Anticommuting sets for eight Majorana fermions with nine couplings

The γᵢ are Hermitian, with γᵢγⱼ + γⱼγᵢ = 2δᵢⱼ, and act on 16 states, of both fermion parities. A string is a Hermitian product such as iγ₁γ₂, and squares to 1. Enclose the lowest eigenvalue E₀ of
  (a) H = 2iγ₅γ₈ + γ₁γ₃γ₄γ₈ − 2γ₁γ₃γ₅γ₆ + 2γ₁γ₄γ₆γ₇ − 2γ₁γ₅γ₇γ₈ + γ₂γ₃γ₅γ₇ + γ₂γ₅γ₆γ₇ − 2γ₂γ₅γ₇γ₈ + γ₄γ₅γ₆γ₈
  (b) H = −iγ₅γ₈ − 2γ₁γ₃γ₄γ₈ − 3γ₁γ₃γ₅γ₆ − γ₁γ₄γ₆γ₇ − 2γ₁γ₅γ₇γ₈ + γ₂γ₃γ₅γ₇ − γ₂γ₅γ₆γ₇ + 3γ₂γ₅γ₇γ₈ + 2γ₄γ₅γ₆γ₈

Bounds are rounded outwards (lower ones down, upper ones up). Percentages come from the rounded numbers as printed.

(a) Giving each term its own lowest eigenvalue, E₀ ≥ −14. These terms anticommute:
  iγ₅γ₈ with γ₁γ₃γ₄γ₈, γ₁γ₃γ₅γ₆, γ₂γ₃γ₅γ₇, γ₂γ₅γ₆γ₇
  γ₁γ₃γ₄γ₈ with γ₂γ₃γ₅γ₇, γ₂γ₅γ₇γ₈
  γ₁γ₃γ₅γ₆ with γ₂γ₅γ₇γ₈
  γ₁γ₄γ₆γ₇ with γ₂γ₃γ₅γ₇, γ₂γ₅γ₇γ₈
  γ₁γ₅γ₇γ₈ with γ₂γ₅γ₇γ₈
  γ₂γ₃γ₅γ₇ with γ₂γ₅γ₆γ₇, γ₂γ₅γ₇γ₈, γ₄γ₅γ₆γ₈
  γ₂γ₅γ₆γ₇ with γ₂γ₅γ₇γ₈
A sum Σ aP of mutually anticommuting strings squares to Σ a², so it is at least −√(Σ a²). Splitting the terms into such groups,
  −2γ₁γ₃γ₅γ₆ + 2iγ₅γ₈ ≥ −√(4 + 4) = −2√2
  γ₂γ₃γ₅γ₇ + 2γ₁γ₄γ₆γ₇ − 2γ₂γ₅γ₇γ₈ ≥ −√(1 + 4 + 4) = −3
  γ₂γ₅γ₆γ₇ + γ₁γ₃γ₄γ₈ + γ₄γ₅γ₆γ₈ − 2γ₁γ₅γ₇γ₈ ≥ −5 (term by term)
and E₀ ≥ −8 − 2√2 ≥ −10.8285.

Putting a = ⟨P⟩ gives Σ⟨P⟩² ≤ 1 on any such set. These inequalities can be added with weights, even where the sets overlap. The weighted sets
  2 × {iγ₅γ₈, γ₁γ₃γ₅γ₆}
  1 × {iγ₅γ₈, γ₂γ₃γ₅γ₇, γ₂γ₅γ₆γ₇}
  1 × {iγ₅γ₈, γ₁γ₃γ₄γ₈, γ₂γ₃γ₅γ₇}
  1 × {γ₂γ₃γ₅γ₇, γ₄γ₅γ₆γ₈}
  2 × {γ₁γ₄γ₆γ₇, γ₂γ₃γ₅γ₇, γ₂γ₅γ₇γ₈}
  2 × {γ₁γ₅γ₇γ₈, γ₂γ₅γ₇γ₈}
add up to 4⟨iγ₅γ₈⟩² + ⟨γ₁γ₃γ₄γ₈⟩² + 2⟨γ₁γ₃γ₅γ₆⟩² + 2⟨γ₁γ₄γ₆γ₇⟩² + 2⟨γ₁γ₅γ₇γ₈⟩² + 5⟨γ₂γ₃γ₅γ₇⟩² + ⟨γ₂γ₅γ₆γ₇⟩² + 4⟨γ₂γ₅γ₇γ₈⟩² + ⟨γ₄γ₅γ₆γ₈⟩² ≤ 9. By Cauchy–Schwarz, with each squared coupling divided by its coefficient in that sum,
  ⟨H⟩² ≤ 9·(4/4 + 1 + 4/2 + 4/2 + 4/2 + 1/5 + 1 + 4/4 + 1) = 504/5,
so E₀ ≥ −6√70/5 ≥ −10.0400.

For an upper bound, start from the state with γ₁γ₃γ₅γ₆ = γ₁γ₅γ₇γ₈ = 1, γ₁γ₄γ₆γ₇ = γ₂γ₅γ₆γ₇ = −1. With c = cos θ and s = sin θ, U = exp(iθG/2) has U†PU = cP + i·sPG if P anticommutes with G. Apply U in turn for
  G = γ₁γ₃γ₆γ₈, c₁ = 15/17, s₁ = −8/17
  G = iγ₁γ₂, c₂ = 24/25, s₂ = 7/25
  G = iγ₃γ₆, c₃ = 24/25, s₃ = 7/25
Only products of the fixed strings have nonzero means in the starting state, so ⟨iγ₅γ₈⟩ = s₁ = −8/17, ⟨γ₁γ₃γ₄γ₈⟩ = ⟨γ₂γ₅γ₆γ₇⟩ = −c₁c₂c₃ = −1728/2125, ⟨γ₁γ₃γ₅γ₆⟩ = c₁c₂ = 72/85, ⟨γ₁γ₄γ₆γ₇⟩ = −c₂c₃ = −576/625, ⟨γ₁γ₅γ₇γ₈⟩ = c₂ = 24/25, ⟨γ₂γ₃γ₅γ₇⟩ = −c₁c₂s₃ = −504/2125, ⟨γ₂γ₅γ₇γ₈⟩ = s₂ = 7/25, ⟨γ₄γ₅γ₆γ₈⟩ = c₃ = 24/25. This gives ⟨H⟩ = 2·(−8/17) − 1728/2125 − 2·(72/85) + 2·(−576/625) − 2·(24/25) − 504/2125 − 1728/2125 − 2·(7/25) + 24/25 ≤ −7.8620.

Hence −10.0400 ≤ E₀ ≤ −7.8620, a gap of 28% of the trial energy's depth below the spectrum's mean (at 0). Numerically (uncertified) E₀ ≈ −7.8979, so the lower bound has 98% of the slack. In the numerical ground state the sets have Σ⟨P⟩² ≈ 0.96, 0.96, 0.96, 0.98, 0.98, 0.99. Equality in the bound would need, among other things, ⟨γ₄γ₅γ₆γ₈⟩ ≈ −0.90, ⟨γ₂γ₅γ₇γ₈⟩ ≈ 0.45 and ⟨γ₁γ₃γ₄γ₈⟩ ≈ −0.90, where that state has 0.95, 0.28 and −0.82.

(b) Term by term, E₀ ≥ −16. Grouping the terms,
  −3γ₁γ₃γ₅γ₆ + 3γ₂γ₅γ₇γ₈ ≥ −√(9 + 9) = −3√2
  γ₂γ₃γ₅γ₇ − 2γ₁γ₃γ₄γ₈ − iγ₅γ₈ ≥ −√(1 + 4 + 1) = −√6
  −γ₁γ₄γ₆γ₇ − γ₂γ₅γ₆γ₇ + 2γ₄γ₅γ₆γ₈ − 2γ₁γ₅γ₇γ₈ ≥ −6 (term by term)
and E₀ ≥ −6 − 3√2 − √6 ≥ −12.6922.

The weighted sets
  2 × {iγ₅γ₈, γ₁γ₃γ₄γ₈, γ₂γ₃γ₅γ₇}
  2 × {γ₂γ₃γ₅γ₇, γ₄γ₅γ₆γ₈}
  3 × {γ₁γ₃γ₅γ₆, γ₂γ₅γ₇γ₈}
  1 × {γ₂γ₃γ₅γ₇, γ₂γ₅γ₆γ₇, γ₂γ₅γ₇γ₈}
  1 × {γ₁γ₄γ₆γ₇, γ₂γ₃γ₅γ₇, γ₂γ₅γ₇γ₈}
  2 × {γ₁γ₅γ₇γ₈, γ₂γ₅γ₇γ₈}
add up to 2⟨iγ₅γ₈⟩² + 2⟨γ₁γ₃γ₄γ₈⟩² + 3⟨γ₁γ₃γ₅γ₆⟩² + ⟨γ₁γ₄γ₆γ₇⟩² + 2⟨γ₁γ₅γ₇γ₈⟩² + 6⟨γ₂γ₃γ₅γ₇⟩² + ⟨γ₂γ₅γ₆γ₇⟩² + 7⟨γ₂γ₅γ₇γ₈⟩² + 2⟨γ₄γ₅γ₆γ₈⟩² ≤ 11. By Cauchy–Schwarz,
  ⟨H⟩² ≤ 11·(1/2 + 4/2 + 9/3 + 1 + 4/2 + 1/6 + 1 + 9/7 + 4/2) = 2992/21,
so E₀ ≥ −11.9364.

For an upper bound, start from the state with γ₁γ₃γ₅γ₆ = γ₂γ₅γ₆γ₇ = γ₁γ₅γ₇γ₈ = 1, γ₄γ₅γ₆γ₈ = −1. Apply U for
  G = iγ₁γ₂, c₁ = 24/25, s₁ = −7/25
Then ⟨iγ₅γ₈⟩ = ⟨γ₂γ₃γ₅γ₇⟩ = 0, ⟨γ₁γ₃γ₄γ₈⟩ = ⟨γ₁γ₃γ₅γ₆⟩ = ⟨γ₁γ₄γ₆γ₇⟩ = ⟨γ₁γ₅γ₇γ₈⟩ = ⟨γ₂γ₅γ₆γ₇⟩ = c₁ = 24/25, ⟨γ₂γ₅γ₇γ₈⟩ = s₁ = −7/25, ⟨γ₄γ₅γ₆γ₈⟩ = −1. This gives ⟨H⟩ = −2·(24/25) − 3·(24/25) − 24/25 − 2·(24/25) − 24/25 + 3·(−7/25) + 2·(−1) = −11.48.

Hence −11.9364 ≤ E₀ ≤ −11.48, a gap of 4.0% of the trial energy's depth below the spectrum's mean (at 0). Numerically E₀ ≈ −11.6675, so the lower bound has 59% of the slack. In the ground state the sets have Σ⟨P⟩² ≈ 0.91, 1.00, 0.97, 0.97, 0.99, 0.99. Equality in the bound would need, among other things, ⟨iγ₅γ₈⟩ ≈ 0.46 and ⟨γ₂γ₅γ₇γ₈⟩ ≈ −0.39, where that state has 0.20 and −0.33.